A particle in a hexomino

· A ·
B C D
E F ·

A to F are unit squares. Bound the lowest eigenvalue λ of the continuum −∇² in the lettered region, with ψ = 0 on its walls. How much does λ rise when one square is removed?

Bounds, including those on each rise, are rounded outwards (lower ones down, upper ones up). Gaps and rises come from the printed bounds.

Enlarging the region lowers λ, so the enclosing 3×3 box gives λ ≥ π²(1/9 + 1/9) ≥ 2.193. Rounding it into a disc of the same area 6 also lowers it (Faber–Krahn), so λ ≥ 2.4048²π/6 ≥ 3.028. Along a wall-to-wall chord of length ℓ, the kinetic energy is at least π²/ℓ² per unit probability. Summed over the axis-parallel chords through a point, 1/ℓ² is 1/9 + 1/9 = 2/9 in C; 1/9 + 1/4 = 13/36 in B and F; 1/4 + 1/4 = 1/2 in E; 1/9 + 1 = 10/9 in A and D. So λ ≥ 2π²/9 ≥ 2.193.

The inscribed 2×2 rectangle BCEF gives λ ≤ π²/2 ≤ 4.935. A better trial state mixes the normalized ground states of three rectangles, each extended by zero: u₁ on BCEF (2×2, level 4.935), u₂ on ACF (1×3, level 10.97) and u₃ on BCD (3×1, level 10.97). Where they overlap, (∫uᵢuⱼ, ∫∇uᵢ·∇uⱼ) is (0.486, 1.74) for u₁u₂ and u₁u₃; (0.512, 1.13) for u₂u₃. These are rounded to the safe side, and ψ = 10u₁ + u₂ + u₃ has ∫ψ² ≥ 122.464 and ∫|∇ψ|² ≤ 587.3, so λ ≤ 4.796.

Hersch's method gives each shared edge its own number p, and adds p∫ψ² over that edge to the energy on one side and −p∫ψ² on the other, which changes nothing in total. Each square then separates into intervals with these Robin coefficients at their ends (∞ at walls), and λ is at least the lowest square's level. The table gives each interval's two coefficients and its ground state, with rounded constants and coordinates measured within the square, and adds up the exact levels, each rounded down.

square | x ends: ground state | y ends: ground state | level ≥
A | (∞, ∞): sin(πx) | (−2.4, ∞): sinh(2.36(1−y)) | 9.86 − 5.56 = 4.30
B | (∞, −0.6): sin(1.05x) | (0.2, ∞): sin(1.69(1−y)) | 1.10 + 2.85 = 3.95
C | (0.6, 2.4): sin(1.43(1−x) + 0.54) | (0.6, 2.4): sin(1.43(1−y) + 0.54) | 2.04 + 2.04 = 4.08
D | (−2.4, ∞): sinh(2.36(1−x)) | (∞, ∞): sin(πy) | −5.56 + 9.86 = 4.30
E | (∞, −0.2): sin(1.43x) | (∞, −0.2): sin(1.43y) | 2.05 + 2.05 = 4.10
F | (0.2, ∞): sin(1.69(1−x)) | (∞, −0.6): sin(1.05y) | 2.85 + 1.10 = 3.95

Hence λ ≥ 3.95, set by B and F. Subdividing tightens this. Each row below uses the optimal p on its grid for the lower bound, and Rayleigh–Ritz with piecewise biquadratic functions for the upper one. Graded parts grow as 1:3:5:… from both ends.

parts per side | numbers p | functions | lower | upper | gap/upper | time
1 | 6 | 13 | 4.05 | 4.42 | 8.4% | 4 ms
2 equal | 36 | 73 | 4.13 | 4.37 | 5.5% | 7 ms
4 equal | 168 | 337 | 4.23 | 4.35 | 2.8% | 20 ms
8 equal | 720 | 1441 | 4.289 | 4.341 | 1.2% | 0.2 s
8 graded | 720 | 1441 | 4.312 | 4.337 | 0.58% | 70 ms
16 graded | 2976 | 5953 | 4.3283 | 4.3353 | 0.16% | 0.3 s

The certificate's 3.95 closes 71% of the gap between Faber–Krahn's 3.028 and the upper bound 4.3353.

Removing a square can only raise λ. The same method encloses the new level, here for four of the squares, beside the (uncertified) probability that it held before. Rises are measured from [4.3283, 4.3353].

removed | probability | lower | upper | rise
A | 1.6% | 4.697 | 4.702 | 8.3% to 8.7%
B | 21% | 7.729 | 7.771 | 78% to 80%
C, which cuts off A and D | 38% | 9.611 | 9.641 | 121% to 123%
E | 17% | 6.594 | 6.635 | 52% to 54%